The order of the low levels of two electrons on four charges 2/3 (60° rhombus, R = 2.5 bohr)

Two electrons move in the continuum around fixed point charges: X(1), X(2), X(3) and X(4) go round a rhombus of side R, whose angle at X(1) is 60°, where R = 2.5. In atomic units Ĥ = h₁ + h₂ + 1/r₁₂, with h = −∇²/2 − (2/3)/r_X(1) − (2/3)/r_X(2) − (2/3)/r_X(3) − (2/3)/r_X(4). Energies omit the Coulomb energy among the centres, 5·(4/9)/2.5 + (4/9)/4.33 ≈ 0.992. The point group is D2h, with X(1) at (2.17, 0, 0), X(2) at (0, 1.25, 0), X(3) at (−2.17, 0, 0) and X(4) at (0, −1.25, 0). Levels are numbered 1¹Ag, 2¹Ag, … in each sector. How much of their order can be proved?

Bounds are rounded outwards (lower ones down, upper ones up). Gaps come from the printed numbers.

The states of h below −0.193 are counted by the eigenvalues above 1 of its Birman–Schwinger kernel. Expanding that in 1540 Sturmians, with a bound on the rest, shows that eigenvalue number 29 is at most 0.963, so there are only 28: 7×ag + 5×b₃u + 5×b₂u + 4×b₁u + 2×b₁g + 2×b₂g + 2×b₃g + au. Gaussian orbitals |i⟩ approximate those, and b₁u + 3×ag + b₁g + b₂g + 2×b₃u + b₃g + b₂u more allow for correlation. Bounds on their residuals prove h ≥ Σ eᵢ|i⟩⟨i| − 0.193(1 − P), where P projects on all 38. These are the main ones used below, with their radius about the centre of charge, their mean inverse distance from each kind of centre (which shows where they sit) and their e:

orbital | √⟨r²⟩ | ⟨1/r_X(1)⟩ | ⟨1/r_X(2)⟩ | e
1ag | 1.92 | 0.47 | 0.63 | −1.1146
1b₃u | 2.72 | 0.57 | 0.40 | −0.7972
1b₂u | 2.57 | 0.35 | 0.59 | −0.7268
1b₁u | 3.18 | 0.32 | 0.37 | −0.5790
2ag | 3.5 | 0.44 | 0.39 | −0.5367
3ag | 4.4 | 0.29 | 0.29 | −0.4415

Without repulsion a configuration has its bare energy, the sum of its e. A state with an electron outside P is only known to lie above −1.1146 − 0.193 = −1.3076, a ceiling on every bound from these orbitals. Bazley's projection restores part of the repulsion: by Cauchy–Schwarz, 1/r₁₂ is at least the operator that is (Q r₁₂ Q)⁻¹ on a set Q of configurations and 0 elsewhere, so that replacement lowers every level. Here Q holds all 1444 products, and the true Ĥ in the same space gives upper bounds (27 s). Each gap is relative to the level's distance below the one-electron ion at −1.114.

level | leading configuration (uncertified) | its bare energy | lower | upper | gap
1¹Ag | (1ag)² 91% | −1.1146 − 1.1146 = −2.2292 | −1.793 | −1.781 | 1.8%
1³B₃u | 1ag 1b₃u 96% | −1.1146 − 0.7972 = −1.9118 | −1.613 | −1.610 | 0.60%
1³B₂u | 1ag 1b₂u 95% | −1.1146 − 0.7268 = −1.8414 | −1.528 | −1.523 | 1.2%
1¹B₃u | 1ag 1b₃u 86% | −1.1146 − 0.7972 = −1.9118 | −1.499 | −1.486 | 3.5%
1¹B₂u | 1ag 1b₂u 77% | −1.1146 − 0.7268 = −1.8414 | −1.428 | −1.414 | 4.7%
1³B₁u | 1ag 1b₁u 91% | −1.1146 − 0.5790 = −1.6936 | −1.410 | −1.406 | 1.4%
1³Ag | 1ag 2ag 77% | −1.1146 − 0.5367 = −1.6513 | −1.383 | −1.379 | 1.5%
1¹B₁u | 1ag 1b₁u 78% | −1.1146 − 0.5790 = −1.6936 | −1.374 | −1.367 | 2.8%
2¹Ag | 1ag 2ag 60% | −1.1146 − 0.5367 = −1.6513 | −1.367 | −1.358 | 3.7%
3¹Ag | 1ag 3ag 69% | −1.1146 − 0.4415 = −1.5561 | −1.330 | −1.326 | 1.9%
2³Ag | 1ag 3ag 71% | −1.1146 − 0.4415 = −1.5561 | −1.322 | −1.316 | 3.0%

The same calculation puts every other level at −1.308 or above, so exactly 6·1 + 5·3 = 21 states lie lower, counting each level's spin and spatial degeneracy. The proved order is 1¹Ag < 1³B₃u < 1³B₂u < 1¹B₃u < 1¹B₂u < 1³B₁u < 1³Ag < {1¹B₁u, 2¹Ag} < 3¹Ag < 2³Ag, with overlapping enclosures in braces. Repulsion puts 1³B₂u below 1¹B₃u, although 1ag 1b₂u starts 0.0704 above 1ag 1b₃u.

Separate Temple–Lehmann bounds with correlated Gaussians, listed only where they beat Bazley's and at least halve the gap, narrow 1¹Ag to [−1.7836100, −1.7835900], 1³B₃u to [−1.6104898, −1.6104780], 1³B₂u to [−1.5241798, −1.5241457] and 2¹Ag to [−1.3615, −1.3604]. That sharpens the order to 1¹Ag < 1³B₃u < 1³B₂u < 1¹B₃u < 1¹B₂u < 1³B₁u < 1³Ag < 1¹B₁u < 2¹Ag < 3¹Ag < 2³Ag.

Where one configuration makes up at least half of both a triplet and a singlet of the same symmetry, the best of these enclosures test Hund's rule. The means are those of the pure configuration in each spin:

configuration | levels | ⟨r₁₂⟩ | ⟨1/r₁₂⟩ | singlet − triplet | lower level
1ag 1b₃u | 1³B₃u, 1¹B₃u | 3.56, 2.58 | 0.321, 0.504 | [0.1114780, 0.1244898] | triplet
1ag 1b₂u | 1³B₂u, 1¹B₂u | 3.38, 2.52 | 0.340, 0.530 | [0.0961457, 0.1101798] | triplet
1ag 1b₁u | 1³B₁u, 1¹B₁u | 3.69, 3.20 | 0.314, 0.402 | [0.032, 0.043] | triplet
1ag 2ag | 1³Ag, 2¹Ag | 3.78, 3.62 | 0.308, 0.398 | [0.0175, 0.0226] | triplet
1ag 3ag | 2³Ag, 3¹Ag | 4.54, 4.46 | 0.258, 0.296 | [−0.014, −0.004] | singlet